Density-matrix bounds for 1-azabutadiene (H₂CCHCHNH) as the C1–C2 bond stretches, (8e, 8o)

The model geometry is planar Cs, with these bond lengths in Å: C1–C2 1.33; C2–C3 1.46; C3–N 1.26; C1–H1 1.08; C1–H2 1.08; C2–H3 1.08; C3–H4 1.09; N–H5 1.02. Angles: C3–C2–C1 123°, N–C3–C2 128°, H3–C2–C1 121°, H1–C1–C2 122°, H2–C1–C2 121°, H4–C3–C2 116°, H5–N–C3 114°. Dihedrals: N–C3–C2–C1 180°, C3–C2–C1–H1 180°, H5–N–C3–C2 0°. From there C1–C2 is set to r = 1.1, 1.33, 1.6, 1.9, 2.3, 2.7 and 3.3 Å, the pieces moving rigidly. At each point H is the Coulomb Hamiltonian of 8 electrons in the 8 natural orbitals of a ¹A′ CASSCF/6-31G solution, with 11 inner orbitals (11 a′) kept full. This finite model is defined by its integrals in double precision, and its lower bounds say nothing about the continuum.

Orbitals at 1.33 Å (Cs labels; main atomic weights):
1 (a′): σ(C–C); C2 2s 27%, C1 2p 26%, C2 2p 20%
2 (a′): σ(C–C); C2 2p 50%, C3 2p 22%
3 (a″): π(C–C, C–N); C2 2p 37%, C3 2p 26%, C1 2p 24%
4 (a″): π(C1–C2, C3–N); N 2p 42%, C1 2p 25%, C3 2p 20%
5 (a″): π*(C1–C2, C3–N); N 2p 34%, C1 2p 28%, C3 2p 27%
6 (a″): π*(C–C, C–N); C2 2p 39%, C3 2p 27%, C1 2p 23%
7 (a′): σ*(C–C); C2 2s 37%, C3 2p 17%, C2 2p 13%
8 (a′): σ*(C–C); C2 2p 44%, C1 2p 17%, C1 2s 16%

E(r) is H's lowest singlet eigenvalue, in millihartree (mEh) from −170.842 hartree. The correlation energy will mean its depth below the restricted Hartree–Fock solution of H that is reached from Φ, the closed-shell determinant of these orbitals with most weight in that state. How do the lower bounds hold up along this path, and do MP2 or coupled cluster fall below them?

Energy bounds are rounded outwards (lower ones down, upper ones up), and MP2, CCSD and CCSD(T) energies towards E. The bounds' gaps, and the percentages that follow, come from the printed numbers.

⟨H⟩ is linear in the one- and two-electron density matrices (the moments), so its minimum under conditions that every state obeys is a lower bound, here certified in interval arithmetic. The minimizing moments are called the optimum. With annihilators a, occupations n = a†a and their total N, ⟨B†B⟩ ≥ 0 for any linear combination B of monomials aa (D), a†a† (Q) or a†a (G). For aaa (T1) or a†aa (T2), the three-electron terms cancel in ⟨B†B + BB†⟩ ≥ 0. The moments are spin-invariant, and obey the sum rules ⟨X(N − 8)⟩ = ⟨XS_z⟩ = 0 for X = 1 or a†a.

Full CI gives the trial state Ψ (¹A′), which is numerically exact, so the gaps below are the lower bounds' own slack.
r | natural occupations | weight of Φ | correlation energy | E ≤
1.1 Å | 1.99 1.98 1.96 1.90 0.10 0.04 0.02 0.01 | 0.92 | 95.9 | 5.622
1.33 Å | 1.98 1.98 1.93 1.89 0.12 0.06 0.02 0.02 | 0.89 | 114 | −114.124
1.6 Å | 1.98 1.96 1.92 1.81 0.20 0.08 0.04 0.02 | 0.84 | 143 | −78.862
1.9 Å | 1.98 1.92 1.91 1.64 0.36 0.09 0.08 0.02 | 0.75 | 183 | −0.815
2.3 Å | 1.98 1.91 1.78 1.36 0.64 0.22 0.09 0.02 | 0.56 | 244 | 77.731
2.7 Å | 1.98 1.90 1.53 1.15 0.85 0.47 0.10 0.02 | 0.38 | 263 | 115.301
3.3 Å | 1.98 1.90 1.22 1.04 0.96 0.78 0.10 0.02 | 0.24 | 275 | 130.774

Lower bounds, with each gap as a share of the correlation energy:
r | DQ | DQG | DQG+T1 | DQG+T1+T2
1.1 Å | −323 (343%) | −4.23 (10%) | 3.00 (2.7%) | 5.405 (0.23%)
1.33 Å | −657 (476%) | −126.65 (11%) | −117.65 (3.1%) | −114.514 (0.34%)
1.6 Å | −914 (584%) | −95.12 (11%) | −83.96 (3.6%) | −79.603 (0.52%)
1.9 Å | −1096 (598%) | −21.1 (11%) | −7.71 (3.8%) | −2.109 (0.71%)
2.3 Å | −1194 (521%) | 56.6 (8.7%) | 70.15 (3.1%) | 76.027 (0.70%)
2.7 Å | −1235 (513%) | 95.96 (7.4%) | 109.01 (2.4%) | 113.987 (0.50%)
3.3 Å | −1272 (510%) | 115.47 (5.6%) | 126.39 (1.6%) | 130.054 (0.26%)
mean seconds | 0.3 | 0.5 | 1.2 | 8.1

Next is the DQG optimum, uncertified. An eigenvalue is the least value of a condition's mean square over B with coefficients of norm 1 (– if above −10⁻⁵).
r | DQG gap | largest difference from Ψ's occupations | T1 eigenvalue | T2 eigenvalue | gap closed by T1
1.1 Å | 9.852 | 0.0064 | −0.0061 | −0.0098 | 73%
1.33 Å | 12.526 | 0.016 | −0.0078 | −0.012 | 72%
1.6 Å | 16.258 | 0.028 | −0.011 | −0.015 | 69%
1.9 Å | 20.285 | 0.015 | −0.014 | −0.021 | 66%
2.3 Å | 21.131 | 0.020 | −0.026 | −0.037 | 64%
2.7 Å | 19.341 | 0.040 | −0.036 | −0.060 | 67%
3.3 Å | 15.304 | 0.050 | −0.047 | −0.081 | 71%

At 1.33 Å, Ψ has the leading weights |22220000⟩ 0.895, |22202000⟩ 0.033, |22111100⟩ 0.029 (digits are occupations of that point's natural orbitals, in order). The DQG optimum violates T2, for example on orbitals 1, 2 [σ(C–C)] and 7, 8 [σ*(C–C)]. Take B₁ = a†₇↓a₈↑a₁↑ and B₂ = a†₇↓a₇↑a₂↑ (braces are anticommutators).
rounded mean of | Ψ | DQG
{B₁†, B₁} = n₁↑(1−n₇↓)n₈↑ + (1−n₁↑)n₇↓(1−n₈↑) = n₇↓ − n₁↑n₇↓ + n₁↑n₈↑ − n₇↓n₈↑ | 0.0074 | 0.0104
{B₂†, B₂} = n₂↑n₇↑(1−n₇↓) + (1−n₂↑)(1−n₇↑)n₇↓ | 0.0050 | 0.0016
{B₁†, B₂} = [(1−n₇↓) + n₇↓]a†₁↑a†₈↑a₇↑a₂↑ = a†₁↑a†₈↑a₇↑a₂↑ | −0.0050 | −0.0053
In the last column the cross term's size exceeds the Cauchy–Schwarz limit √(0.0104×0.0016) = 0.0041. For B = B₁ + 2B₂, ⟨B†B + BB†⟩ = 0.0104 + 4×0.0016 − 4×0.0053 = −0.0044, against 0.0074 in Ψ. Alone, this 2×2 block gives E ≥ −126.60, closing 0.4% of the gap.

That optimum also violates T1, for example on orbitals 1 [σ(C–C)], 3 [π(C–C, C–N)] and 7 [σ*(C–C)]. Take B₁ = a₇↑a₃↓a₁↑ and B₂ = a₇↓a₃↑a₁↑.
rounded mean of | Ψ | DQG
{B₁†, B₁} = n₁↑n₃↓n₇↑ + (1−n₁↑)(1−n₃↓)(1−n₇↑) = 1 − n₁↑ − n₃↓ − n₇↑ + n₁↑n₃↓ + n₁↑n₇↑ + n₃↓n₇↑ | 0.0047 | 0.0029
{B₂†, B₂} = n₁↑n₃↑n₇↓ + (1−n₁↑)(1−n₃↑)(1−n₇↓) | 0.0048 | −0.0002
{B₁†, B₂} = [n₁↑ + (1−n₁↑)]a†₃↓a†₇↑a₇↓a₃↑ = a†₃↓a†₇↑a₇↓a₃↑ | 0.0007 | 0.0024
The last column's −0.0002 for B₂ is already impossible, and the cross term makes it worse. For B = B₁ − B₂, ⟨B†B + BB†⟩ = 0.0029 − 0.0002 − 2×0.0024 = −0.0021, against 0.0081 in Ψ. Alone, this 2×2 block gains next to nothing.

At 2.3 Å, where the DQG gap is largest in mEh, Ψ has the leading weights |22220000⟩ 0.563, |22202000⟩ 0.230, |22111100⟩ 0.059. The DQG optimum violates T2, for example on orbitals 3 [σ(C1–C2)] and 4 [π(C1–C2)]. For B = a†₃↓a₄↑a₃↑, {B†, B} = n₃↑(1−n₃↓)n₄↑ + (1−n₃↑)n₃↓(1−n₄↑) = n₃↓ − n₃↑n₃↓ + n₃↑n₄↑ − n₃↓n₄↑ has the mean 0.005 in Ψ, but −0.011 in that optimum. Alone, this inequality gives E ≥ 57.2, closing 2.8% of the gap.

That optimum also violates T1, for example on orbitals 3 [σ(C1–C2)], 4 [π(C1–C2)] and 6 [σ*(C1–C2)]. For B = a₆↑a₄↑a₃↑, {B†, B} = n₃↑n₄↑n₆↑ + (1−n₃↑)(1−n₄↑)(1−n₆↑) = 1 − n₃↑ − n₄↑ − n₆↑ + n₃↑n₄↑ + n₃↑n₆↑ + n₄↑n₆↑ has the mean 0.002 in Ψ, but −0.008 in that optimum. Alone, this inequality gives E ≥ 56.9, closing 1.4% of the gap.

At 3.3 Å, Ψ has the leading weights |22220000⟩ 0.243, |22202000⟩ 0.216, |22111100⟩ 0.209. The DQG optimum violates T2, for example on orbitals 3 [σ(C1–C2)], 4 [π(C1–C2)], 5 [π*(C1–C2)] and 6 [σ*(C1–C2)]. Take B₁ = a†₄↓a₅↑a₃↑ and B₂ = a†₃↓a₆↑a₃↑.
rounded mean of | Ψ | DQG
{B₁†, B₁} = n₃↑(1−n₄↓)n₅↑ + (1−n₃↑)n₄↓(1−n₅↑) = n₄↓ − n₃↑n₄↓ + n₃↑n₅↑ − n₄↓n₅↑ | 0.375 | 0.448
{B₂†, B₂} = n₃↑(1−n₃↓)n₆↑ + (1−n₃↑)n₃↓(1−n₆↑) | 0.152 | 0.030
{B₁†, B₂} = −[n₃↑ + (1−n₃↑)]a†₃↓a†₅↑a₆↑a₄↓ = −a†₃↓a†₅↑a₆↑a₄↓ | −0.231 | −0.181
In the last column the cross term's size exceeds the Cauchy–Schwarz limit √(0.448×0.030) = 0.116. For B = B₁ + 2B₂, ⟨B†B + BB†⟩ = 0.448 + 4×0.030 − 4×0.181 = −0.156, against 0.059 in Ψ. Alone, this 2×2 block, the better of two tried, gives E ≥ 115.84, closing 2.4% of the gap.

MP2, CCSD (iterated from the CISD amplitudes) and CCSD(T) are floating-point values for the same H, on the restricted Hartree–Fock solution that Φ relaxes to. A value below a lower bound is marked with the first rung that shows it. A – means that the method was not run, the reference being too poor, or did not converge. Unmarked values lie above E.
r | HOMO–LUMO gap (hartree) | MP2 | CCSD | CCSD(T)
1.1 Å | 0.61 | 35.8 | 6.09 | 5.765
1.33 Å | 0.52 | −79.2 | −113.25 | −113.83
1.6 Å | 0.42 | −37.2 | −77.10 | −78.17
1.9 Å | 0.33 | 48.9 | 2.4 | 0.26
2.3 Å | 0.26 | 202.2 | 86.8 | 21.7 < DQG
2.7 Å | 0.28 | 329.4 | – | –
3.3 Å | 0.30 | 363.0 | – | –
CCSD(T) is below this H's exact energy at 2.3 Å, by at least 76.027 − 21.7 = 54.327 mEh (22% of the correlation energy).

One point's lower bound and another's upper bound enclose E(3.3 Å) − E(1.33 Å), which the trial energies put at 244.898.
conditions | at least | at most | width over that
DQG | 115.47 − (−114.124) = 229.594 | 130.774 − (−126.65) = 257.424 | 11%
DQG+T1 | 126.39 − (−114.124) = 240.514 | 130.774 − (−117.65) = 248.424 | 3.2%
DQG+T1+T2 | 130.054 − (−114.124) = 244.178 | 130.774 − (−114.514) = 245.288 | 0.45%
DQG proves that 1.33 Å is the lowest of these points in this orbital space, whereas DQ cannot rule out 1.1 Å, 1.6 Å, 1.9 Å, 2.3 Å, 2.7 Å or 3.3 Å.